Free energy of the four-state Potts ferromagnet on the edge-decorated honeycomb lattice

The infinite edge-decorated honeycomb lattice has sites A to E in each cell (x,y). The bonds are A–B, A–C, A–E(0,−1), B–D(−1,0), C–D, D–E and their translates, where a bare letter means cell 0. Each site has one of the colours a, b, c, d, and δᵢⱼ is 1 for equal colours and 0 otherwise. The Boltzmann weight has a factor 8^δᵢⱼ for each bond. Z sums these weights on a box of N sites with free boundaries. Bound p = lim (ln Z)/N, which is −βf per site.

Bounds are rounded outwards (lower ones down, upper ones up). Gaps and percentages come from the printed numbers.

Give the states a, b, c, d independent probabilities (289/292, 1/292, 1/292, 1/292) on A and D; (18/19, 1/57, 1/57, 1/57) on B, C and E. By Gibbs–Bogoliubov, p is at least any state's entropy plus its mean log weight, here 0.18583 + 1.12538 ln 8, so p ≥ 2.5259.

Order the sites by y, then x, then letter, and write the weight as a product of one factor W per site, which depends on that site and on a few earlier ones, its shield. Summing over the last site turns its W into a number R(shield), and so on backwards, so each site multiplies Z by between min R and max R. Moving a positive factor from some sites in one W to their translates in another leaves p unchanged, and can make R more even. Each site is numbered 0, and its shield 1, 2, … is the first k of its list, but always includes those before the semicolon, with which it interacts.
A: E(0,−1); D(−1,0), E(1,−1), E(−1,0), E(2,−1), E(−2,0), E(3,−1)
B: A, D(−1,0);
C: A; E(1,−1), E(−1,0), E(2,−1), E(−2,0), E(3,−1), E(−3,0)
D: C; E(1,−1), E(−1,0), E(2,−1), E(−2,0), E(3,−1), E(−3,0)
E: D; E(−1,0), E(2,−1), E(1,−1), E(−2,0), E(3,−1), E(−3,0)
Shield states are listed up to permuting the colours.

With nothing moved, only the sites that interact with site 0 matter.
A: W = 8^δ₀₁, and R = 8 + 3 = 11 always.
B: W = 8^(δ₀₁ + δ₀₂), so R(aa) = 64 + 3 = 67, R(ab) = 2×8 + 2 = 18.
C: W = 8^δ₀₁, and R = 8 + 3 = 11 always.
D: W = 8^δ₀₁, and R = 8 + 3 = 11 always.
E: W = 8^δ₀₁, and R = 8 + 3 = 11 always.
Hence 11 × 18 × 11 × 11 × 11 ≤ e^(5p) ≤ 11 × 67 × 11 × 11 × 11, and 2.496 ≤ p ≤ 2.760.

At k = 2, move factors from 1,2 of A to 2,0 of D; 1,2 of B to 0,2 of A and 1,2 of D to 0,2 of C.
A: W = 8^δ₀₁ · (3/7)^δ₁₂ · (11/3)^δ₀₂, so R(aa) = 88/7 + 3×3/7 = 97/7, R(ab) = 8 + 11/3 + 2 = 41/3.
B: W = 8^(δ₀₁ + δ₀₂) · (3/11)^δ₁₂, so R(aa) = 192/11 + 3×3/11 = 201/11, R(ab) = 2×8 + 2 = 18.
C: W = 8^δ₀₁ · (7/4)^δ₀₂, so R(aa) = 14 + 3 = 17, R(ab) = 8 + 7/4 + 2 = 47/4.
D: W = 8^δ₀₁ · (7/3)^δ₀₂ · (4/7)^δ₁₂, so R(aa) = 32/3 + 3×4/7 = 260/21, R(ab) = 8 + 7/3 + 2 = 37/3.
E: W = 8^δ₀₁, and R = 8 + 3 = 11 always.
Hence 41/3 × 18 × 47/4 × 37/3 × 11 ≤ e^(5p) ≤ 97/7 × 201/11 × 17 × 260/21 × 11, and 2.575 ≤ p ≤ 2.657.

At k = 3, move factors from 1,2 of A to 2,0 of D; 1,3 of A to 2,0 of E; 1,2 of B to 0,2 of A; 1,2 of C to 0,3 of A; 1,2 of D to 0,2 of C; 1,3 of D to 0,3 of C and 1,2 of E to 0,3 of D.
A: W = 8^δ₀₁ · (5/12)^δ₁₂ · (31/39)^δ₁₃ · (26/7)^δ₀₂ · (19/13)^δ₀₃, so R(aaa) = 14.383 + 3×0.331 ≈ 15.38, R(aab) = 12.381 + 0.609 + 2×0.417 ≈ 13.82, R(aba) = 9.294 + 2.952 + 2×0.795 ≈ 13.84, R(abb) = 8.00 + 5.43 + 2 = 15.43, R(abc) = 8.000 + 3.714 + 1.462 + 1 ≈ 14.18.
B: W = 8^(δ₀₁ + δ₀₂) · (7/26)^δ₁₂, so R(aa) = 224/13 + 3×7/26 = 469/26, R(ab) = 2×8 + 2 = 18.
C: W = 8^δ₀₁ · (13/19)^δ₁₂ · (16/9)^δ₀₂ · (25/23)^δ₀₃, so R(aaa) = 10.577 + 3×0.684 ≈ 12.63, R(aab) = 9.731 + 0.744 + 2×0.684 ≈ 11.84, R(aba) = 8.696 + 1.778 + 2 ≈ 12.47, R(abb) = 8.00 + 1.93 + 2 = 11.93, R(abc) = 8.0000 + 1.7778 + 1.0870 + 1 ≈ 11.86.
D: W = 8^δ₀₁ · (12/5)^δ₀₂ · (9/16)^δ₁₂ · (23/25)^δ₁₃ · (22/19)^δ₀₃, so R(aaa) = 11.50 + 3×0.52 = 13.06, R(aab) = 10.800 + 0.651 + 2×0.563 ≈ 12.58, R(aba) = 8.52 + 2.21 + 2×0.92 = 12.57, R(abb) = 8.00 + 2.78 + 2 = 12.78, R(abc) = 8.00 + 2.40 + 1.16 + 1 = 12.56.
E: W = 8^δ₀₁ · (39/31)^δ₀₂ · (19/22)^δ₁₂, so R(aaa) = R(aab) = 2964/341 + 3×19/22 = 7695/682, R(aba) = R(abb) = R(abc) = 8 + 39/31 + 2 = 349/31.
Hence, rounding outwards, 13.82 × 18 × 11.84 × 12.55 × 349/31 ≤ e^(5p) ≤ 15.43 × 469/26 × 12.63 × 13.06 × 7695/682, and 2.587 ≤ p ≤ 2.632.

Next, arbitrary moved factors are optimized for each side separately, the lower one by a local search. The upper bound is then the Markov entropy decomposition, which replaces the entropy per site by that of a site given its shield. Gaps are relative to Δ = p − 2.0101, the gain over uniformly random states, which is 0.593 at the midpoint of the best bounds.
k | shield states | p ≥ | p ≤ | gap/Δ | time
1 | 6 | 2.555 | 2.760 | 35% | 0.1 s
2 | 10 | 2.578 | 2.655 | 13% | 0.2 s
3 | 22 | 2.591 | 2.626 | 5.9% | 0.3 s
4 | 62 | 2.599 | 2.612 | 2.2% | 0.5 s
5 | 206 | 2.6010 | 2.6075 | 1.1% | 1 s
6 | 750 | 2.6024 | 2.6049 | 0.42% | 26 s
7 | 2,862 | 2.6027 | 2.6043 | 0.27% | 20 s

The Bethe approximation, 2.6002, lies 0.42% of Δ below the best lower bound. At k = 5, the upper bound is 2.760 with nothing moved, no better with one-site factors, 2.6109 with pairs, 2.6077 with triples and 2.6075 with four-site factors, as with all factors.

The local distribution that attains the k = 7 upper bound has, uncertified, ⟨δᵢⱼ⟩ = 0.748, against 0.938 in the product state. With the weight 8^(δᵢⱼ) changed to w^(δᵢⱼ), w = 80/11 gives p ≤ 2.5204 and w = 44/5 gives p ≤ 2.6917. As p is convex in ln w, with slope (6/5)⟨δᵢⱼ⟩, chords to p ≥ 2.6027 prove 0.719 ≤ ⟨δᵢⱼ⟩ ≤ 0.779, averaged over bonds. For the entropy s = p − (6/5)⟨δᵢⱼ⟩ ln(8) that means 0.65 ≤ s ≤ 0.82, out of ln 4 = 1.386.